The hyperfine ground state of a trapped electron with 130 nuclei

A spin 1/2, S₁, has H = Σ A S₁·I (model values, MHz) with 6 × ³⁵Cl (I = 3/2, A = 50), 8 × ³⁹K (I = 3/2, A = 40), 8 × ¹⁹F (I = 1/2, A = 12), 12 × ³⁵Cl (I = 3/2, A = 8), 24 × ²³Na (I = 3/2, A = 6), 24 × ³⁹K (I = 3/2, A = 5), 24 × ¹⁹F (I = 1/2, A = 3) and 24 × ¹⁹F (I = 1/2, A = 1). Bound the lowest energy E₀.

Bounds are rounded outwards (lower ones down, upper ones up), term by term in the sums for δ. Errors come from the printed bounds.

E₀ is at least the sum of the minima of H's parts, and for spins a ≤ b a dot product lies between −a(b+1) and ab. Nucleus by nucleus, E₀ ≥ −6×50×(1/2)×(3/2 + 1) − 8×40×(1/2)×(3/2 + 1) − 8×12×(1/2)×(1/2 + 1) − 12×8×(1/2)×(3/2 + 1) − 24×6×(1/2)×(3/2 + 1) − 24×5×(1/2)×(3/2 + 1) − 24×3×(1/2)×(1/2 + 1) − 24×1×(1/2)×(1/2 + 1) = −1369.

Call the groups' total spins S₂ to S₉. A star of bonds has no sign problem, so by Perron–Frobenius the ground state has each at its largest size, K = 6×3/2 = 9 for S₂, 8×3/2 = 12 for S₃, 8×1/2 = 4 for S₄, 12×3/2 = 18 for S₅, 24×3/2 = 36 for S₆, 24×3/2 = 36 for S₇, 24×1/2 = 12 for S₈ and 24×1/2 = 12 for S₉. Lieb–Mattis gives its total spin, S = |9 + 12 + 4 + 18 + 36 + 36 + 12 + 12 − 1/2| = 277/2. The collinear state gives E₀ ≤ −(1/2)×(50×9 + 40×12 + 12×4 + 8×18 + 6×36 + 5×36 + 3×12 + 1×12) = −783, and group by group E₀ ≥ −50×(1/2)×(9 + 1) − 40×(1/2)×(12 + 1) − 12×(1/2)×(4 + 1) − 8×(1/2)×(18 + 1) − 6×(1/2)×(36 + 1) − 5×(1/2)×(36 + 1) − 3×(1/2)×(12 + 1) − 1×(1/2)×(12 + 1) = −845.5.

Slice the couplings into nested layers, each with one coupling to a sum of spins S(…):
  10 S₁·S₂ ≥ −10×(1/2)×(9 + 1) = −50
  28 S₁·S(2,3) ≥ −28×(1/2)×(21 + 1) = −308
  4 S₁·S(2,3,4) ≥ −4×(1/2)×(25 + 1) = −52
  2 S₁·S(2,3,4,5) ≥ −2×(1/2)×(43 + 1) = −44
  S₁·S(2…6) ≥ −1×(1/2)×(79 + 1) = −40
  2 S₁·S(2…7) ≥ −2×(1/2)×(115 + 1) = −116
  2 S₁·S(2…8) ≥ −2×(1/2)×(127 + 1) = −128
  S₁·S(2…9) ≥ −1×(1/2)×(139 + 1) = −70
So E₀ ≥ −808.

For spin 1/2 and A > 0 the ground state has every group up and the central spin down, mixed with single flip-flops. Its energy is −ΣAK/2 − δ, where the secular equation reads δ = Σ A²K/(2ΣAK + 2δ − A). Here 2ΣAK = 3132 and A²K = 50²×9 = 22500, 40²×12 = 19200, 12²×4 = 576, 8²×18 = 1152, 6²×36 = 1296, 5²×36 = 900, 3²×12 = 108, 1²×12 = 12. The right side falls with δ, so upper and lower bounds alternate, starting from half the largest A:
  δ ≤ 25 gives δ ≥ 22500/3132 + 19200/3142 + 576/3170 + 1152/3174 + 1296/3176 + 900/3177 + 108/3179 + 12/3181 ≥ 7.18 + 6.11 + 0.18 + 0.36 + 0.4 + 0.28 + 0.03 + 0.003 = 14.543
  δ ≥ 14.543 gives δ ≤ 22500/3111.086 + 19200/3121.086 + 576/3149.086 + 1152/3153.086 + 1296/3155.086 + 900/3156.086 + 108/3158.086 + 12/3160.086 ≤ 7.24 + 6.16 + 0.19 + 0.37 + 0.42 + 0.29 + 0.04 + 0.004 = 14.714
  δ ≤ 14.714 gives δ ≥ 22500/3111.428 + 19200/3121.428 + 576/3149.428 + 1152/3153.428 + 1296/3155.428 + 900/3156.428 + 108/3158.428 + 12/3160.428 ≥ 7.231 + 6.151 + 0.182 + 0.365 + 0.41 + 0.285 + 0.034 + 0.003 = 14.661
  δ ≥ 14.661 gives δ ≤ 22500/3111.322 + 19200/3121.322 + 576/3149.322 + 1152/3153.322 + 1296/3155.322 + 900/3156.322 + 108/3158.322 + 12/3160.322 ≤ 7.232 + 6.152 + 0.183 + 0.366 + 0.411 + 0.286 + 0.035 + 0.004 = 14.669
So E₀ ≥ −(3132/4 + 14.669) = −797.669, and E₀ ≤ −797.661.

From above, couple spins of sizes a and b to c (a ⊗ b → c), step by step. In a coupled state Sᵢ acts as gᵢS(X) (projection theorem), with g = 1 at first. Joining X to Y adds the energy G times the product S(X)·S(Y), where G = Σ A gᵢgⱼ over the bonds between them:
  Align S(2,3,4) to 25: g = 4/25 for spin 4, 9/25 for spin 9 and 12/25 for spin 12.
  Align S(5…9) to 114: g = 2/19 for spin 12, 3/19 for spin 18 and 6/19 for spin 36.
  S₁ with S(2,3,4), 1/2 ⊗ 25 → 49/2: product (624.75 − 0.75 − 650)/2 = −13, G = 50×(9/25) + 40×(12/25) + 12×(4/25) = 39.12, energy −508.56; g scales by (0.75 − 13)/624.75 = −1/51 and 52/51.
  S(1,2,3,4) with S(5…9), 49/2 ⊗ 114 → 277/2: product (19320.75 − 624.75 − 13110)/2 = 2793, G = 8×(−1/51)×(3/19) + 6×(−1/51)×(6/19) + 5×(−1/51)×(6/19) + 3×(−1/51)×(2/19) + 1×(−1/51)×(2/19) = −98/969, energy −4802/17.
So E₀ ≤ −508.56 − 4802/17 < −791.03, with S = 277/2.

Diagonalizing 9 states certifies −797.6650 ≤ E₀ ≤ −797.6649 MHz. Measured from the upper end, and relative to the 14.6649 that it gains below the collinear state, the errors are 3896% for nuclei, 326% for groups, 70% for layers, 0.028% for δ's lower bound on E₀ and 45% for the coupled state. At total Sᶻ = 277/2, ⟨Sᶻ⟩ ≈ −0.491 for S₁, 8.995 for S₂, 11.996 for S₃, 4.000 for S₄, 18.000 for S₅, 36.000 for S₆, 36.000 for S₇, 12.000 for S₈ and 12.000 for S₉.